Weighted clusters for the transverse-field Ising model on a six-coordinated tetragonal net, J = (1, −0.4, 0.5), h = 0.8

Spins 1/2 with Pauli matrices X, Y, Z sit on an infinite six-coordinated tetragonal net. Its 3D cell has four sites (A1 to A4), and A4(0,0,−1) is A4 shifted by (0,0,−1) cells. Each cell's twelve bonds form three symmetry classes:
class 1, J₁ = 1: A1–A2, A1–A4, A2–A3, A3–A4(0,0,−1) (making chains)
class 2, J₂ = −0.4: A1–A2(1,0,0), A1–A4(0,1,0), A2–A3(0,1,0), A3–A4(−1,0,−1) (making chains)
class 3, J₃ = 0.5: A1–A3(0,2,0), A1–A3(0,2,1), A2–A4(−2,0,0), A2–A4(−2,0,−1) (making chains)
H = Σ J ZᵢZⱼ − h Σ Xᵢ counts each bond once, with h = 0.8. Bound the ground-state energy per site, e.

Bounds are rounded outwards (lower ones down, upper ones up). Unless stated otherwise, gaps and percentages come from the printed numbers.

Let z₁, z₂, z₃ be the means of ⟨ZZ⟩ over each class and x that of ⟨X⟩ over the sites. Then e = z₁ − 0.4 z₂ + 0.5 z₃ − 0.8 x. A site's X term anticommutes with its half of its bonds, of norm 1.9. Their squares add, so e ≥ −√(0.8² + 1.9²) ≥ −2.0616.

Any state bounds e from above. These repeat a unit along the given cell vectors, perhaps with commuting or disjoint gates on top, so that interval arithmetic can evaluate them on the infinite lattice.
optimized unit | repeated by | e ≤
16 unentangled spins | (2,−2,0) (1,1,0) (0,0,1) | −1.6103
16 spins with 48 commuting gates exp(−iθSᶻSᶻ), one a bond, in local axes | (2,−2,0) (1,1,0) (0,0,1) | −1.6113
one 16-site cluster | (2,−2,0) (1,1,0) (0,0,1) | −1.6110
one 16-site cluster joined by four 4-site gates | (2,−2,0) (1,1,0) (0,0,1) | −1.6112

For Anderson's cluster bound, spread one cell's total couplings, 4 for z₁, −1.6 for z₂, 2 for z₃ and −3.2 for x, over the matching terms in a cluster, to make an operator W. Averaged over its symmetry copies, ⟨W⟩ = 4e in the ground state, so e ≥ λ/4 for its lowest eigenvalue λ. The weights can be tuned, and other terms added with weights that cancel over equivalent places, since neither changes that average. These are four of 34 clusters tried with tuned weights, each the best trade-off of bound and simplicity in its size range, except IV, picked as a weaker contrast:
I, a pentagon with one of its 20 neighbours: A1, A2, A3(0,1,0), A1(0,−1,0), A4, A3(0,1,1)
II, a pentagon with three of its 20 neighbours: A1, A2, A3(0,1,0), A1(0,−1,0), A4, A3, A2(0,−1,0), A3(0,1,1)
III, a pentagon with six of its 20 neighbours: A1, A2, A3(0,1,0), A1(0,−1,0), A4, A3(0,1,1), A4(0,1,0), A3, A2(0,−1,0), A2(0,1,0), A3(0,2,0)
IV, a hexagon with five of its 24 neighbours: A1, A2, A4(−2,0,0), A2(0,0,1), A3(0,1,1), A4(0,1,0), A4(−1,1,0), A1(−1,0,0), A1(0,−1,0), A4, A3(0,0,1)

The table has certified lower bounds on e, with the number of free weights in brackets. The gap is from a row's best bound to the best trial state's energy, relative to that energy's magnitude, 1.6113.
cluster | sites | bonds by class | equal weights | tuned weights | added pair terms | added three-site terms | gap | seconds
I | 6 | 2+2+2 | −1.7163 | −1.6538 (8) | −1.6520 (20) | −1.6519 (27) | 2.5% | 0.3
II | 8 | 4+3+2 | −1.7600 | −1.6341 (13) | −1.6257 (40) | −1.6237 (82) | 0.77% | 3
III | 11 | 6+5+3 | −1.7051 | −1.6232 (21) | −1.6171 (91) | not run | 0.36% | 23
IV | 11 | 5+6+3 | −1.8864 | −1.6325 (21) | −1.6184 (100) | not run | 0.44% | 27
On III, tuned weights close 87% of the gap from −1.7051 and added pair terms 6.5%.

Number the sites of II from 1 to 8. Each row's terms share its weight evenly.
for | terms | equal weight | mean in a ground state of that W | tuned weight
z₁ | 1–2 | 1 | −0.937 | 1.25
z₁ | 1–5 | 1 | −0.942 | 0.87
z₁ | 2–6 | 1 | −0.926 | 0.86
z₁ | 4–7 | 1 | −0.953 | 1.02
z₂ | 2–3 | −8/15 | −0.712 | −0.81
z₂ | 4–5 | −8/15 | 0.949 | −0.44
z₂ | 6–7 | −8/15 | 0.923 | −0.35
z₃ | 3–4 | 1 | −0.753 | 1.69
z₃ | 4–8 | 1 | −0.916 | 0.31
x | 1 | −0.4 | 0.218 | −0.64
x | 2 | −0.4 | 0.278 | −0.58
x | 3 | −0.4 | 0.652 | −0.39
x | 4 | −0.4 | 0.143 | −0.96
x | 5 | −0.4 | 0.267 | −0.15
x | 6 | −0.4 | 0.278 | −0.19
x | 7 | −0.4 | 0.266 | −0.25
x | 8 | −0.4 | 0.382 | −0.04
Equal weights let z₂ be −0.712 on 2–3 but 0.949 on the equivalent 4–5. Tuning gives these two terms the weights −0.81 and −0.44, and both means become 0.101 in a mixture of the tuned W's lowest states. With these rounded weights, interval Cholesky factorization proves W ≥ −6.5365, so e ≥ −1.6342. The table's −1.6341 comes from a separate certificate, with the weights tuned to seven decimals.

That optimum still tells apart operators that the lattice makes equivalent. Added terms equalize the sets (a), (b) and (c) in turn, each the best of up to four tried, using six of the 27 further free weights.
set | added terms | mean just before its turn | weight
(a) | Z₁Z₃ | −0.043 | −0.27
(a) | Z₁Z₈ | 0.025 | 0.29
(a) | Z₄Z₆ | −0.055 | −0.02
(b) | Y₁Y₂ | 0.144 | −0.06
(b) | Y₁Y₅ | 0.182 | 0.09
(b) | Y₂Y₆ | 0.177 | 0.04
(b) | Y₄Y₇ | 0.123 | −0.07
(c) | Z₁Z₆ | 0.875 | 1.13
(c) | Z₂Z₅ | 0.850 | −1.13
The 17 earlier weights are now 1.04, 0.78, 1.57, 0.61, −0.78, −0.63, −0.19, 1.18, 0.82, −0.12, −1.18, −0.26, −0.79, −0.52, −0.04, −0.12, −0.17. With this rounding, W ≥ −6.5104, so e ≥ −1.6276, a gain of 0.0066. With unrounded weights, the three steps bring 39%, 12% and 49% of the gain. The table's −1.6257 comes from a separate certificate, with all 40 free weights tuned to seven decimals.

The best lower bound is the table's entry for III with added pair terms, whose certificate isn't printed. So −1.6171 ≤ e ≤ −1.6113. Diagonalizing 16 sites with periods (2,1,−1) (1,−1,0) (0,1,1) gives an uncertified −1.3372, which the upper bound rules out for the infinite lattice.
uncertified mean | optimum of cluster III | best trial state | difference × coefficient in e
z₁ | −0.9044 | −0.9199 | −0.0155
z₂ | 0.0428 | 0.0211 | 0.0087
z₃ | −0.8984 | −0.9182 | −0.0099
x | 0.3079 | 0.2799 | 0.0224
The last column adds up to 0.0057, which differs from cluster III's gap of 0.0058 owing to rounding.

Retuning cluster III, without added terms, at other values of h gives these bounds, beside its uncertified means:
h | e ≥ | z₁ | z₂ | z₃ | x
0.2 | −1.5074 | −0.99 | 0.004 | −0.99 | 0.07
0.4 | −1.5297 | −0.98 | 0.02 | −0.98 | 0.15
0.6 | −1.5677 | −0.94 | 0.04 | −0.94 | 0.23
1 | −1.6979 | −0.82 | 0.12 | −0.81 | 0.42
1.2 | −1.7929 | −0.74 | 0.18 | −0.72 | 0.52
1.6 | −2.0371 | −0.57 | 0.24 | −0.54 | 0.69
Used as a trial state at another h, the original ground state has energy e + (−x)(h − 0.8), which can't be below that row's bound. Since e ≤ −1.6113, h = 1 gives x ≤ (−1.6979 + 1.6113)/(−0.2) ≤ 0.433 and h = 0.6 gives x ≥ (−1.5677 + 1.6113)/0.2 ≥ 0.218.